Pairing of 10 active electrons in shells on a sphere's surface: quasi-spin bounds

Above two frozen levels, the model keeps five levels (l=2, l=3, l=4, l=5, l=6) at ε = 0, 3, 7, 12, 18 (in model units), with room for Ω = 5, 7, 9, 11, 13 time-reversed pairs. All 10 electrons are paired (seniority 0). With p_j pairs in level j, and S₊ = Σ S_j₊ creating a pair in any state,
H = 6 p₂ + 14 p₃ + 24 p₄ + 36 p₅ − G S₊S₋, G = 1.
Bound the lowest energy E in this sector.

Bounds are rounded outwards (lower ones down, upper ones up), and the terms that go into them to the safe side. Gaps come from the printed numbers, unless stated otherwise.

The levels are quasi-spins 5/2, 7/2, 9/2, 11/2, 13/2, with S_j₊S_j₋ = p_j(Ω_j − p_j + 1). The Fermi sea p = (5, 0, 0, 0, 0) gives E ≤ 0 − 1·(5·1) = −5. The total quasi-spin is ≤ 45/2, so its Casimir gives S₊S₋ ≤ 5·41 = 205 and E ≥ 0 − 1·205 = −205. The state φ that attains 205 fills each level to 1/9, and has energy (1/9)·900 − 205 ≤ −105.0.

Cooper pairs as bosons. Since p_j ≥ S_j₊S_j₋/Ω_j, Cauchy–Schwarz shows that each pair has at least the energy z, for any z < 0 with G Σ Ω_j/(2ε_j − z) ≤ 1. At z = −28.55 that sum is 1·(5/28.55 + 7/34.55 + 9/42.55 + 11/52.55 + 13/64.55) < 1, so E ≥ 5·(−28.55) ≥ −142.8.

Cauchy–Schwarz. With weights w = 0.15, 0.19, 0.2, 0.23, 0.23 of sum 1, S₊S₋ ≤ Σ S_j₊S_j₋/w_j, so H ≥ Σ f_j(p_j) with convex f_j:
f₁ = −(1/0.15) p(6 − p), increments −33.3, −20.0, −6.7, 6.7, 20.0
f₂ = 6 p − (1/0.19) p(8 − p), increments −30.8, −20.3, −9.8, 0.7, 11.3, 21.8, 32.3
f₃ = 14 p − (1/0.2) p(10 − p), increments −31.0, −21.0, −11.0, −1.0, …, 49.0
f₄ = 24 p − (1/0.23) p(12 − p), increments −23.8, −15.1, −6.4, 2.3, …, 63.1
f₅ = 36 p − (1/0.23) p(14 − p), increments −20.5, −11.8, −3.1, 5.6, …, 83.8
The 5 smallest increments end at −21.0 (next: −20.5) and give p = (1, 1, 2, 1, 0), so E ≥ −33.34 − 30.85 − 52 − 23.83 + 0 ≥ −140.1.

Two-level pieces. Write H as a sum of four pieces, each with one step of the spectrum and a share of G, so that E is at least the sum of their minima. With q pairs above level k, a piece is tridiagonal in q, for two quasi-spins that Perron–Frobenius makes maximal.
k | piece | quasi-spins | q | lowest ≥
1 | 6 q − 0.19 S₊S₋ | 5/2, 20 | 0 to 5 | −15.27
2 | 8 q − 0.28 S₊S₋ | 6, 33/2 | 0 to 5 | −33.55
3 | 10 q − 0.31 S₊S₋ | 21/2, 12 | 0 to 5 | −44.66
4 | 12 q − 0.22 S₊S₋ | 16, 13/2 | 0 to 5 | −36.37
Piece 1 has diagonal (−0.95, −3.12, −4.53, −5.18, −5.07, −4.2) and off-diagonal −0.19·(√200, √624, √1026, √1184, 30). Shifted by 15.27, its pivots are 14.3, 11.6, 8.81, 5.88, 2.94, 0.0023 > 0.
Piece 2 has diagonal (−11.2, −11.32, −10.32, −8.2, −4.96, −0.6) and off-diagonal −0.28·(√1320, 48, √2790, √2640, √1740). Shifted by 33.55, its pivots are 22.4, 17.6, 13.0, 8.48, 4.18, 0.35 > 0.
Piece 3 has diagonal (−26.35, −19.76, −11.93, −2.86, 7.45, 19) and off-diagonal −0.31·(√2040, √3312, √3762, √3360, √2100). Shifted by 44.66, its pivots are 18.3, 14.2, 10.3, 6.72, 4.03, 14 > 0.
Summing all four, E ≥ −129.9.

Barta. No off-diagonal element of H is positive, so E is at least the least local energy Hψ/ψ of any ψ > 0. With the amplitude Π x_j^p_j on each placement of the 5 pairs, Hψ/ψ = Σ 2ε_j p_j − G[5 + (Σ p_j/x_j)(Σ (Ω_j − p_j) x_j)]. For x = 1, 0.826, 0.671, 0.543, 0.442, the five lowest of the 126 fillings p and the highest are
(0, 0, 0, 0, 5): 180 − 1·(5 + 11.3123·26.33) ≥ −122.86
(0, 0, 0, 5, 0): 120 − 1·(5 + 9.20811·25.825) ≥ −122.80
(0, 5, 0, 0, 0): 30 − 1·(5 + 6.0533·24.41) ≥ −122.77
(5, 0, 0, 0, 0): 0 − 1·(5 + 5·23.54) ≥ −122.70
(0, 0, 0, 1, 4): 168 − 1·(5 + 10.8914·26.229) ≥ −122.68
(3, 0, 0, 0, 2): 72 − 1·(5 + 7.5249·24.656) ≥ −118.54
So E ≥ −122.86.

The projected BCS state (S₁₊ + 0.84 S₂₊ + 0.68 S₃₊ + 0.55 S₄₊ + 0.44 S₅₊)⁵|0⟩/5! has a squared norm of about 19313, the t⁵ coefficient of (1 + t)⁵ (1 + 0.7056 t)⁷ (1 + 0.4624 t)⁹ (1 + 0.3025 t)¹¹ (1 + 0.1936 t)¹³. It has ⟨p⟩ ≈ 1.15, 1.21, 1.07, 0.885, 0.685 and, from unrounded values, Σ 2ε_j⟨p_j⟩ ≤ 68.1272 and ⟨S₊S₋⟩ ≥ 189.2331, so E ≤ 68.1272 − 1·189.2331 ≤ −121.105. Barta's least and greatest local energies Hψ/ψ for a converged ψ > 0 (126 components, 20 ms) give −121.110 ≤ E ≤ −121.109, with ⟨p⟩ ≈ 1.15, 1.20, 1.07, 0.879, 0.689. That upper bound is a gain of 116.109 on the sea, of which this projected state misses 0.0034%.

The column G = 1 gives the gap from each lower bound above to −121.109, as a share of that gain. The other two use their own gains, and retuned, unrounded bounds.
method | G = 0.25 | G = 1 | G = 4 | time
Casimir | 1359% | 72% | 14% | <1 ms
bosons | 248% | 19% | 8.9% | 0.1 s
Cauchy–Schwarz | 42% | 16% | 10% | 40 ms
two-level pieces | 241% | 7.6% | 0.34% | 50 ms
Barta | 102% | 1.5% | 0.058% | 30 ms